Seven quantum particles joined as a network of 11 bonds: bounds from springs

Seven distinguishable particles of mass 1 move in the two-dimensional continuum at zero total momentum. They are bonded along 12, 13, 17, 24, 25, 26, 34, 35, 36, 46, 56, and H = Σpᵢ²/2mᵢ + Σ_bonds v(r), with ħ = 1. Bound the ground-state energy E for v = √r and v = r⁴.

Bounds are rounded outwards (lower ones down, upper ones up), and the constants in their formulas in the safe direction. Percentages come from the printed numbers.

If the kinetic energy is at least Σap², with each p conjugate to its bond, then E is at least the sum of the lowest levels e(a) of ap² + v. The naive split divides each particle's 1/2m equally among its bonds. Any springs kr²/2 on the bonds give a split that wastes nothing: if their ground state has ⟨r²⟩ = D on a bond, then a = kD²/2 and p = Σₗ⟨rₗ·r⟩pₗ/⟨r²⟩ (optimized Hall–Post). In the tables D, a and e are rounded down in turn, and sums count each bond of a row. For k = 1 the normal modes' z = ω² solve (z − 3)(z − 4)(z − 5)(z³ − 10z² + 26z − 14) = 0, and are 0.727, 3, 3.14, 4, 5, 6.13, so Σω = ΣD ≈ 11.07.
bonds | naive a | D | a
12, 13 | 1/6 + 1/8 = 7/24 | 1.04626 | 0.54732
17 | 1/6 + 1/2 = 2/3 | 1.32286 | 0.87497
24, 25, 34, 35 | 1/8 + 1/6 = 7/24 | 0.97750 | 0.47775
26, 36 | 1/8 + 1/8 = 1/4 | 0.91243 | 0.41626
46, 56 | 1/6 + 1/8 = 7/24 | 0.95949 | 0.46031

For v = √r, scaling gives e(a) ≥ 1.51575 a^(1/5). The best springs obey k ∝ 1/D^(3/4), solved by iteration (0.07 s) and rounded.
bond | naive e | e at k = 1 | tuned k | D | a | e
12 (×2) | 1.184 | 1.34361 | 0.87 | 1.11650 | 0.54225 | 1.34111
17 | 1.397 | 1.47579 | 0.66 | 1.61224 | 0.85777 | 1.46994
24 (×4) | 1.184 | 1.30757 | 0.94 | 1.00618 | 0.47582 | 1.30652
26 (×2) | 1.148 | 1.27203 | 1 | 0.92756 | 0.43018 | 1.28043
46 (×2) | 1.184 | 1.29788 | 0.96 | 0.97859 | 0.45966 | 1.29752
Summing over bonds gives E ≥ 13.165 (naive), 14.53311 (k = 1) and 14.53414 (tuned k). Parabolas α + 0.361 kr²/2 that touch v lie above it, so envelope theory gives Σα + Σω ≤ 9.493 + 10.525 × √0.361, and E ≤ 15.817. A Gaussian with variances sD has ⟨H⟩ ≤ 2.6311/s + 12.009 s^(1/4), so E ≤ 14.621 at s = 0.9. Write it as exp(−ρ²/4s). Any function of this hyperradius ρ sees at most −0.87704∇² + 6.5552 √ρ in 12 dimensions, the operator that reproduces those terms, so E ≤ 14.601.
Thus 14.53414 ≤ E ≤ 14.601. Relative to the best upper bound, the three splits fall short by 9.8%, 0.46% and 0.46%, and the envelope misses by 8.3%. Tuning the springs closes 2% of the gap left at k = 1.

For v = r⁴, scaling gives e(a) ≥ 2.34482 a^(2/3). The best springs obey k ∝ D, solved by iteration (0.06 s) and rounded.
bond | naive e | e at k = 1 | tuned k | D | a | e
12 (×2) | 1.031 | 1.56893 | 0.85 | 1.13760 | 0.55000 | 1.57404
17 | 1.789 | 2.14505 | 1 | 1.33018 | 0.88468 | 2.16089
24 (×4) | 1.031 | 1.43299 | 0.82 | 1.08240 | 0.48035 | 1.43818
26 (×2) | 0.930 | 1.30723 | 0.77 | 1.02299 | 0.40290 | 1.27910
46 (×2) | 1.031 | 1.39790 | 0.81 | 1.06922 | 0.46300 | 1.40334
Summing over bonds gives E ≥ 11.897 (naive), 16.42513 (k = 1) and 16.42657 (tuned k). Parabolas α + 3.04 kr²/2 that touch v lie below it, so envelope theory gives Σα + Σω ≥ −4.409 + 10.121 × √3.04, and E ≥ 13.237. A Gaussian with variances sD has ⟨H⟩ ≤ 2.5305/s + 107.39 s², so E ≤ 16.682 at s = 0.228. Functions of its hyperradius see at most −0.84350∇² + 0.63923 ρ⁴ in 12 dimensions, so E ≤ 16.604.
Thus 16.42657 ≤ E ≤ 16.604. Relative to the best upper bound, the three splits fall short by 28%, 1.1% and 1.1%, and the envelope misses by 20%. Tuning the springs closes under 1% of the gap left at k = 1.